The transverse-field Ising model on a pair of butterflies linked at the wing tips, at Γ = 1.5

With Pauli matrices on 8 sites, H = C − Γ Σ Xᵢ and C = Σ J ZᵢZⱼ over 12 bonds:
J = 2 on 3–7, 4–8, 5–6
J = 1 on 1–3, 1–4
J = −1 on 1–2, 2–3, 2–4, 5–7, 5–8, 6–7, 6–8
Bound the lowest energy E₀.

Bounds are rounded outwards (lower ones down, upper ones up), and the values g(b) are rounded down before they are summed. Errors come from the printed bounds.

C is least, −9, in 6 configurations, such as {2,3,4} down, which frustrates 1–2, 5–6. So −9 − 8×1.5 = −21 ≤ E₀ ≤ −12, the energy with every X = 1. Give each site half of its bonds' energy, of size at most ½Σ|J|. Xᵢ anticommutes with that, so E₀ ≥ −2×√(1.5² + 1.5²) − 6×√(1.5² + 2²) ≥ −19.243. That ignores frustration. Sharing out only 0.6C, and bounding the rest by C's minimum, E₀ ≥ −0.4×9 − 2×√(1.5² + 0.9²) − 6×√(1.5² + 1.2²) ≥ −18.625.

No off-diagonal element is positive, so E₀ ≥ min Hψ/ψ over configurations, for any ψ > 0 (Barta). Take ψ = r^(C/2) with r = 0.775. If flipping site i raises C by 2bᵢ, then Hψ/ψ = Σ g(bᵢ) with g(b) = −b/2 − 1.5×0.775ᵇ, which is at least −2.542 at b = 4, −2.199 at 3, −1.901 at 2, −1.663 at 1, −1.5 at 0, −1.436 at −1, −1.498 at −2, −1.723 at −3, −2.158 at −4. The worst configuration at each value of C:
C | configurations | down spins of the worst | Hψ/ψ
−9 | 6 | {2,3,4} | 4g(4) + 2g(1) + 2g(0) ≥ −16.494
−7 | 20 | {3,4} | 2g(4) + g(3) + 2g(2) + 2g(0) + g(−1) ≥ −15.521
−5 | 16 | {1,5,7} | g(4) + 3g(2) + 2g(1) + g(0) + g(−2) ≥ −14.569
−3 | 48 | {5,7} | g(3) + 4g(2) + g(−1) + 2g(−2) ≥ −14.235
−1 | 54 | {2…6} | 2g(4) + 2g(1) + 2g(0) + 2g(−4) ≥ −15.726
1 | 40 | {3,4,5,6} | g(3) + 2g(2) + 2g(0) + g(−1) + 2g(−4) ≥ −14.753
3 | 16 | {2,5,7} | 3g(2) + g(0) + g(−2) + 2g(−3) + g(−4) ≥ −14.305
5 | 16 | {3,5,6} | g(2) + 2g(1) + g(0) + g(−2) + 3g(−4) ≥ −14.699
7 | 34 | {2,3,5,6} | g(4) + g(0) + 2g(−1) + 4g(−4) ≥ −15.546
9 | 4 | {5,6} | g(3) + g(−1) + 2g(−2) + 4g(−4) ≥ −15.263
15 | 2 | {2,5,6} | 2g(−3) + 6g(−4) ≥ −16.394
So Barta's bound is E₀ ≥ −16.494.

The eigenvector certifies −14.89434 ≤ E₀ ≤ −14.89433. It has mean X ≈ 0.78, and weight ≈ 0.30 on the 6 minima of C. Optimized Barta and Rayleigh bounds, with sizes counted after symmetry, and errors from that upper end relative to the 2.89433 that it gains below −12:
  log ψ ∝ C (1 parameter): −16.482 (55%) and −14.737 (5.4%)
  a weight per bond (6 parameters): −15.676 (27%) and −14.770 (4.3%)
  + ZᵢZⱼ at distance 2 (11 parameters): −15.292 (14%) and −14.879 (0.53%)
  + all ZᵢZⱼ (14 parameters): −15.099 (7.1%) and −14.8898 (0.16%)
  + any function of each bᵢ (18 parameters): −14.987 (3.2%) and −14.8917 (0.091%)
Minimizing ⟨H⟩ subject only to ⟨O†O⟩ ≥ 0 needs no enumeration. It gives −15.220 (11%; 47 moments) with O spanned by 1 and single Paulis, −15.220 (11%; 91 moments) with bond ZZ too and −14.909 (0.51%; 478 moments, 0.3 s) with all bond strings.

The two simple lower bounds at other fields, each retuned, with wC shared out among the sites and the rest bounded by C's minimum:
Γ | w | anticommutation ≥ | r | Barta ≥ | E₀ ≤
0.25 | 0.1 | −10.61 | 0.52 | −9.84 | −9.46
1 | 0.4 | −15.42 | 0.715 | −13.48 | −12.09
3 | 1 | −28.35 | 0.863 | −26.84 | −25.55
10 | 1 | −81.42 | 0.9526 | −81.00 | −80.50